A quantum Hall bilayer at total filling 1 of the n = 2 Landau level, with softened Coulomb repulsion

Spin-polarized electrons, half in each of two infinite planes, are confined to the n = 2 Landau level, at total filling ν = 1, with no tunnelling. Lengths are in magnetic lengths ℓ, and energies in e²/ℓ. The Coulomb law is softened over a length 0.4. The pair potential is v(r) = 1/√(r² + 0.16), with transform v̂(k) = 2π exp(−0.4k)/k. The level's form factor is F = 1 − x + (1/8)x², with x = k². Between the layers it is v_o = v(√(r² + d²)), for separations d = 0.4, 1.5 and 4. We bound ε, the least interaction energy per particle less the uniform mean field, in this projected model.

Bounds are rounded outwards: lower ones and their terms down, and upper ones (the trial states' energies) up. Gaps and percentages come from the printed numbers.

A particle has on average aₘ ≥ 0 partners of relative angular momentum m in its own layer, and bₘ ≥ 0 in the other. The guiding centres Rⱼ have three nonnegative structure factors s = ⟨|Σⱼσⱼ exp(ik·Rⱼ)|²⟩/N, averaged over angles. In s₊, σ = 1 and the mean density's peak is removed; in s₋, σ = ±1 by layer; and in sₓ, σ flips the layer. With [f] = ∫s f exp(−x/2) dx, x = k² and Laguerre's Lₘ(x),

aₘ = 1 − 2(−1)ᵐ + ([Lₘ]₊ + [Lₘ]₋)/2, bₘ = 1 + ([Lₘ]₊ − [Lₘ]₋)/2, [Lₘ]ₓ = (−1)ᵐ(2 − bₘ).

The last relation holds because swapping a pair's labels is, by the statistics, swapping its positions. Likewise aₘ = 0 for even m. With U_± = F²(v̂ ± v̂_o)/(8π), ε = ε₀ + ([U₊]₊ + [U₋]₋)/2, where ε₀ = −½∫(U₊ + U₋) exp(−x/2) dx = −0.27698, rounded down. Since s ≥ 0, any W ≤ U has [W] ≤ [U], and any Y ≥ 0 has [Y] ≥ 0. A certificate is a W whose moment the constraints bound from below. Interval arithmetic proves each inequality for all x > 0.

d = 0.4.
W₊ = 0.0029L₀ + 0.00195L₂ + 0.00295L₄ + 0.0005L₅ = 0.0083 − 0.0182x + 0.02465x²/2 − 0.0168x³/6 + 0.00545x⁴/24 − 0.0005x⁵/120 ≤ U₊
W₋ = 0.0028L₀ + 0.00175L₂ + 0.00275L₄ + 0.0005L₅ = 0.0078 − 0.017x + 0.02325x²/2 − 0.016x³/6 + 0.00525x⁴/24 − 0.0005x⁵/120 ≤ U₋

x | 0.5 | 1.2 | 2 | 3.3 | 7.8 | 8.7 | 17.6
U₊ | 0.1421 | 0.0001 | 0.0450 | 0.1020 | 0.0309 | 0.1304 | 8.162
W₊ | 0.0019 | −0.0002 | 0.0023 | 0.0071 | 0.0077 | 0.0323 | 2.993
U₋ | 0.0083 | 0.00001 | 0.0052 | 0.0152 | 0.0070 | 0.0312 | 2.728
W₋ | 0.0019 | −0.00002 | 0.0023 | 0.0068 | 0.0064 | 0.0293 | 2.724

So [W₊]₊ + [W₋]₋ = 0.0282 − 0.0166ν + 0.0001b₀ + 0.0002b₂ + 0.0002b₄ + 0.001a₅, and ε ≥ −0.27698 + 0.00580 = −0.27118.

d = 1.5.
W₊ = 0.0063L₀ + 0.0039L₂ + 0.00595L₄ + 0.0014L₅ = 0.01755 − 0.0386x + 0.0536x²/2 − 0.0378x³/6 + 0.01295x⁴/24 − 0.0014x⁵/120 ≤ U₊
W₋ = W₊ ≤ U₋

x | 0.5 | 1.2 | 2 | 3.2 | 7.5 | 8.8 | 17
U₊ | 0.1085 | 0.0001 | 0.0300 | 0.0652 | 0.0090 | 0.0939 | 4.761
W₊ | 0.0042 | 0.00003 | 0.0054 | 0.0147 | 0.0082 | 0.0802 | 4.656
U₋ | 0.0419 | 0.00004 | 0.0202 | 0.0505 | 0.0082 | 0.0879 | 4.679

So [W₊]₊ + [W₋]₋ = 0.059 − 0.0351ν + 0.0028a₅, and ε ≥ −0.27698 + 0.01195 = −0.26503.

d = 4.
W₊ = 0.0064L₀ + 0.00395L₂ + 0.00605L₄ + 0.00145L₅ = 0.01785 − 0.03935x + 0.05475x²/2 − 0.0387x³/6 + 0.0133x⁴/24 − 0.00145x⁵/120 ≤ U₊
W₋ = W₊ ≤ U₋

x | 0.5 | 1.2 | 2.3 | 4 | 7.5 | 8.3 | 16.9 | 17
U₊ | 0.08101 | 0.00006 | 0.03682 | 0.05621 | 0.00862 | 0.04713 | 4.605 | 4.720
W₊ | 0.00425 | 0.00002 | 0.00841 | 0.01514 | 0.00815 | 0.04310 | 4.586 | 4.699
U₋ | 0.06938 | 0.00006 | 0.03652 | 0.05613 | 0.00861 | 0.04713 | 4.605 | 4.720

So [W₊]₊ + [W₋]₋ = 0.0598 − 0.0357ν + 0.0029a₅, and ε ≥ −0.27698 + 0.01205 = −0.26493.

Upper bounds come from Hartree–Fock states. In a coherent one every electron is in the layers' even superposition, and in a staggered one each layer has its own shifted copy of the pattern.

State | d = 0.4 | d = 1.5 | d = 4
coherent uniform occupation | −0.2635 | −0.2242 | −0.1888
staggered stripes | −0.2446 (period 9.9) | −0.2394 (period 6.4) | −0.2390 (period 6.2)
staggered triangular Wigner crystal | −0.2297 | −0.2269 | −0.2264
staggered square Wigner crystal | −0.2334 | −0.2277 | −0.2266
staggered square crystal of 2-particle bubbles | −0.2373 | −0.2360 | −0.2354

Optimized lower bounds follow, first from the pair constraints up to a given m, and last with one group of them left out.

Constraints | d = 0.4 | d = 1.5 | d = 4 | Time
s ≥ 0 alone | −0.2770 | −0.2770 | −0.2770 | –
m ≤ 1 | −0.2770 | −0.2770 | −0.2770 | 0.2 s
m ≤ 3 | −0.2770 | −0.2770 | −0.2770 | 0.2 s
m ≤ 5 | −0.2711 | −0.2650 | −0.2649 | 0.1 s
m ≤ 7 | −0.2710 | −0.2648 | −0.2647 | 0.2 s
m ≤ 11 | −0.2706 | −0.2646 | −0.2646 | 0.4 s
m ≤ 15 | −0.2705 | −0.2646 | −0.2645 | 0.6 s
m ≤ 19 | −0.2705 | −0.2646 | −0.2645 | 1 s
m ≤ 19 without the statistics' zeros | −0.2706 | −0.2648 | −0.2647 | –
m ≤ 18 without aₘ ≥ 0 | −0.2705 | −0.2647 | −0.2647 | –
m ≤ 19 without bₘ ≥ 0 | −0.2705 | −0.2646 | −0.2645 | –
m ≤ 19 without sₓ ≥ 0 | −0.2706 | −0.2646 | −0.2645 | –

With gaps relative to the best trial energy:
At d = 0.4, −0.2705 ≤ ε ≤ −0.2635 (2.7%).
At d = 1.5, −0.2646 ≤ ε ≤ −0.2394 (11%), so the coherent uniform state (Halperin's 111) isn't the ground state.
At d = 4, −0.2645 ≤ ε ≤ −0.2390 (11%), so the coherent uniform state (Halperin's 111) isn't the ground state.

The first amplitudes at the relaxations' optima are uncertified, and 0 means under 0.0005.

m | 0 | 1 | 2 | 3 | 4 | 5 | 6 | 7
pseudopotential Vₘ in a layer | 0.441 | 0.350 | 0.334 | 0.303 | 0.288 | 0.251 | 0.223 | 0.203
d = 0.4, Vₘ across | 0.419 | 0.343 | 0.322 | 0.294 | 0.276 | 0.245 | 0.220 | 0.201
d = 0.4, aₘ | 0 | 2.03 | 0 | 1.09 | 0 | 0.17 | 0 | 3.85
d = 0.4, bₘ | 0.004 | 1.94 | 0.04 | 2.89 | 0 | 3.75 | 0.16 | 0.03
d = 1.5, Vₘ across | 0.321 | 0.288 | 0.266 | 0.247 | 0.230 | 0.213 | 0.199 | 0.186
d = 1.5, aₘ | 0 | 2.11 | 0 | 0.88 | 0 | 0 | 0 | 5.42
d = 1.5, bₘ | 0.48 | 1.20 | 0.96 | 2.15 | 0 | 2.37 | 1.13 | 0
d = 4, Vₘ across | 0.196 | 0.187 | 0.178 | 0.170 | 0.163 | 0.157 | 0.151 | 0.145
d = 4, aₘ | 0 | 2.11 | 0 | 0.88 | 0 | 0 | 0 | 5.42
d = 4, bₘ | 0.08 | 1.40 | 1.10 | 1.86 | 1.58 | 1.60 | 0.74 | 0.39